⁴⁶Ca in the f7/2–p3/2–p1/2–f5/2 shell model with a contact force

⁴⁶Ca is modelled as six neutrons outside an inert ⁴⁰Ca core, in the finite basis of the orbits 0f7/2, 1p3/2, 1p1/2 and 0f5/2 at ε = 0, 2.1, 4 and 6.5 MeV. They interact only through the contact force −C b³ δ(r₁ − r₂), for oscillator orbitals of length b, with C = 60 MeV. Bound the ground-state energy E, the lowest of 3,952 levels.

Bounds are rounded outwards (lower ones down, upper ones up). Gaps come from the printed numbers.

Some diagonal elements of the interaction V, in MeV:
f7/2–f7/2, J = 0, 2, 4, 6: −2.92, −0.69, −0.34, −0.17
f7/2–p3/2, J = 2…5: −0.84, 0, −0.26, 0
f7/2–p1/2, J = 3, 4: 0, −0.37
p3/2–p3/2, J = 0, 2: −2.16, −0.43
p3/2–p1/2, J = 1, 2: 0, −0.86
p1/2–p1/2, J = 0: −1.08
Between J = 0 pairs in f7/2, p3/2, p1/2, f5/2, V ≈ [−2.92, −1.16, −0.82, −2.53; −1.16, −2.16, −1.53, −1.01; −0.82, −1.53, −1.08, −0.71; −2.53, −1.01, −0.71, −2.19].

Average over all determinants of (f7/2)⁶. Pair counts times means of the unrounded V are 15·(−0.417) for f7/2–f7/2. With Σε = 0, this centroid gives E ≤ −6.25.

H is the sum over 15 pairs of V + (ε₁ + ε₂)/5, whose lowest eigenvalues are at least −5.349 (J = 0), −1.679 (J = 2), −1.171 (J = 0) and −0.828 (J = 4). So E ≥ 15·(−5.349) ≥ −80.24. By Yang's bound one pair state holds at most 6·16/(2·20) = 12/5 pairs, so filling the multiplets gives E ≥ (12/5)·(−5.349) + 12·(−1.679) + (3/5)·(−1.171) ≥ −33.69.

Minimizing ⟨H⟩ over two-body density matrices that obey necessary conditions gives a lower bound. Coupled to good angular momentum, the matrix has 94 entries. D, Q and G require ⟨O†O⟩ ≥ 0 for O = aa, a†a† and a†a, and T1 and T2 require ⟨O†O + OO†⟩ ≥ 0 for a†a†a† and a†a†a, in blocks labelled by the rank of O. Where a row's optimum clearly violates a block not yet imposed, one is named.
conditions | blocks, largest size | E ≥ | gap | violated eigenvalue | time
D | 7, 8 | −80.230 | 1518% | G(1): −1.7 | 30 ms
DQ | 14, 8 | −80.230 | 1518% | G(1): −1.7 | 50 ms
DG | 15, 13 | −11.024 | 4.4% | T2(5/2): −0.018 | 80 ms
DQG | 22, 13 | −11.024 | 4.4% | T2(5/2): −0.018 | 90 ms
+T1 | 31, 28 | −11.024 | 4.4% | T2(5/2): −0.018 | 0.2 s
+T2 | 41, 89 | −10.861 | 0.85% | – | 2 s
From above, Hartree–Fock (0.1 s) gives −7.092, seniority 0 (15 states, 10 ms) gives −10.768 and diagonalization (3,952 states, 0.2 s) gives −10.822. So −10.861 ≤ E ≤ −10.822 MeV, with the lower bound from the +T2 row, whose own certificate isn't printed. Gaps to that upper bound are shares of 4.572 MeV, the trial state's gain below the centroid.

In the trial state, the DQG certificate's squares make up its gap of 0.202 MeV (D 63%, G 37%). Of its 8 G blocks, these matter most. Listed, from unrounded values, are the lowest eigenvalue at the DQ optimum, the MeV lost if the block is dropped, its squares' value in the trial state, and the main transitions in its leading square.
block | eigenvalue | loss | value | transitions
(1) | −1.67 | 4.2 | 0.02 | 37% f5/2→f5/2, 35% f5/2→f7/2, 9% p1/2→p3/2
(3) | −1.67 | 1.4 | 0.03 | 56% f5/2→f5/2, 17% f5/2→p1/2, 11% p1/2→f5/2
(5) | −1.67 | 0.49 | 0.01 | 70% f7/2→f7/2, 16% f5/2→f5/2, 11% f5/2→f7/2
(2) | −1.34 | 0.049 | 0.02 | 24% f5/2→p3/2, 21% f5/2→f7/2, 16% f5/2→p1/2
(4) | −1.34 | 0.0059 | 0.004 | 84% f5/2→f7/2, 6% f5/2→p3/2

The orbits' occupations (uncertified), and the number of pairs in the fullest J = 0 state, with I the total spin:
optimum | f7/2 | p3/2 | p1/2 | f5/2 | pairs | ⟨I²⟩
DQ | 3.35 | 1.09 | 0.43 | 1.14 | 15.00 | −268.1
DQG | 5.27 | 0.43 | 0.09 | 0.20 | 1.80 | 0.0
+T1 | 5.27 | 0.43 | 0.09 | 0.20 | 1.80 | 0.0
+T2 | 5.30 | 0.43 | 0.09 | 0.19 | 1.80 | 0.1
Hartree–Fock | 5.98 | 0.02 | <0.001 | 0.002 | 0.74 | 7.1
seniority 0 | 5.27 | 0.45 | 0.09 | 0.19 | 1.82 | 0
diagonalization | 5.29 | 0.43 | 0.09 | 0.19 | 1.80 | 0

The lowest level of each of these spins, with the same H, has these two lower bounds and upper bound:
I | DQG | +T2 | E ≤
0 | −11.03 | −10.84 | −10.82
2 | −10.77 | −10.49 | −7.70
4 | −10.16 | −9.50 | −7.20
6 | −9.10 | −7.83 | −7.02
8 | −7.34 | −5.13 | −2.98
10 | −4.71 | −1.32 | −0.02
Above the I = 0 level, I = 2 lies at 0.33 to 3.14, I = 4 lies at 1.32 to 3.64 and I = 6 lies at 2.99 to 3.82 MeV, and I = 8 and 10 lie above it too.